30 particles with the Coulomb repulsion 1/r in a periodic 2D cell

30 identical classical particles lie in a periodic cell of area 30, which is a 1 : √2 rectangle. They and their images interact by v(r) = 1/r, in a uniform neutralizing background. Enclose e₀, the least value of the energy per particle e.

Bounds, including those on the frustration, are rounded outwards (lower ones down, upper ones up) after allowing for numerical error, which can move even a round value. Gaps come from the printed bounds.

The edges are 4.606, 6.514, and the wave exp(2πik·x) with indices (n₁ n₂) has k² = q/42.426, where q = 2n₁² + n₂². Take Ewald's split v = s + w with s = erfc(√π r)/r, and let a hat denote the Fourier transform. Then e = b + ½ Σ s(r) + ½ Σ m ŵ(k). The first sum is over a particle's partners and images, averaged over particles, and the second over k ≠ 0, with m = |Σ exp(2πik·x)|²/900. The constant is b = [−ŝ(0) − w(0)]/2 = −2. Both sums are nonnegative, so e₀ ≥ −2.0001.

A Bravais lattice fits if its reciprocal basis has integer indices with determinant ±30. The best found are:
basis | q | first three r (partners) | ½ Σ s | ½ Σ m ŵ | e, at most
(2 −6) (5 0) | 44, 50 | 1.018 (2), 1.086 (2), 1.128 (2) | 0.02065 | 0.02065 | −1.95870
(3 5) (3 −5) | 43, 43 | 1.007 (4), 1.303 (2), 1.535 (2) | 0.02400 | 0.02400 | −1.95200
(4 −3) (2 6) | 41, 44 | 0.983 (2), 1.018 (2), 1.382 (2) | 0.02505 | 0.02505 | −1.94990
(1 6) (5 0) | 38, 50 | 0.946 (2), 1.086 (2), 1.266 (2) | 0.025904 | 0.025904 | −1.9481
None of 304 numerical descents beats the first.

Following Delsarte and Yudin, move a function g(x) = Σ g_k cos(2πk·x)/30 from the first sum to the second. Both stay nonnegative if g lies below s summed over images and g_k ≥ −ŵ(k), and the bound rises by [g₀ − g(0)]/2. Linear programs find g, and Taylor bounds on boxes prove the inequality. Gaps are relative to the 0.0413 between b and the upper bound. Unused waves have g_k = 0, so their ½ Σ m ŵ is dropped, which is listed for the best trial on the same scale. The relaxed (dual) optimum can give an unused wave an impossible m ≤ −0.002, and the first with k² < 5.5 is named.
q up to | waves | lower bound | gap | dropped | violated | seconds
12 | 30 | −1.9952 | 88% | 50% | m(0 4) = −0.22 | 0.1
27 | 64 | −1.9826 | 58% | 50% | m(2 5) = −0.43 | 0.3
44 | 100 | −1.9807 | 53% | 25% | m(5 3) = −0.041 | 0.4
89 | 202 | −1.96039 | 4.1% | under 0.1% | m(4 8) = −0.057 | 0.5
139 | 314 | −1.95976 | 2.6% | under 0.1% | m(5 10) = −0.17 | 1.1
211 | 472 | −1.95970 | 2.4% | under 0.1% | m(3 14) = −0.090 | 1.6
So −1.95970 ≤ e₀ ≤ −1.95870.

Some waves of the best certificate, with m averaged over those related by symmetry (uncertified; 0 means zero within the solvers' tolerance):
indices | number | q | k | ŵ | ŵ + g_k | m, relaxed | m, trial
(0 1) | 2 | 1 | 0.154 | 4.56 | 4.59 | 0 | 0
(1 0) | 2 | 2 | 0.217 | 2.70 | 2.72 | 0 | 0
(1 1) | 4 | 3 | 0.266 | 1.90 | 1.92 | 0 | 0
(3 4) | 4 | 34 | 0.895 | 0.0277 | 0.00870 | 0 | 0
(0 6) | 2 | 36 | 0.921 | 0.0227 | 0.00617 | 0 | 0
(4 2) | 4 | 36 | 0.921 | 0.0227 | 0.00451 | 0 | 0
(1 6) | 4 | 38 | 0.946 | 0.0187 | 0.0034 | 0 | 0
(4 3) | 4 | 41 | 0.983 | 0.0140 | 0.00012 | 0 | 0
(3 5) | 4 | 43 | 1.007 | 0.0115 | 0 | 0.076 | 0
(2 6) | 4 | 44 | 1.018 | 0.0105 | 0 | 0.23 | 0.50
(4 4) | 4 | 48 | 1.064 | 0.00721 | 0 | 0.33 | 0
(0 7) | 2 | 49 | 1.075 | 0.00657 | 0 | 0.11 | 0
(5 0) | 2 | 50 | 1.086 | 0.00599 | 0 | 0.21 | 1
(1 7) | 4 | 51 | 1.096 | 0.00546 | 0 | 0.19 | 0
(5 1) | 4 | 51 | 1.096 | 0.00546 | 0 | 0.20 | 0
(3 6) | 4 | 54 | 1.128 | 0.00415 | 0 | 0.20 | 0.50
(5 2) | 4 | 54 | 1.128 | 0.00415 | 0 | 0.092 | 0
(2 7) | 4 | 57 | 1.159 | 0.00316 | 0 | 0.033 | 0
(4 5) | 4 | 57 | 1.159 | 0.00316 | 0.00050 | 0 | 0
(5 3) | 4 | 59 | 1.179 | 0.00264 | 0.00035 | 0 | 0
Over all waves, and from unrounded values, the trial's ½ Σ (ŵ + g_k) m is 2% of the gap, and its pairs' s − g is the rest.

The infinite triangular crystal has e = −1.960516. This cell provably frustrates it, by between 0.00081 and 0.0019 per particle.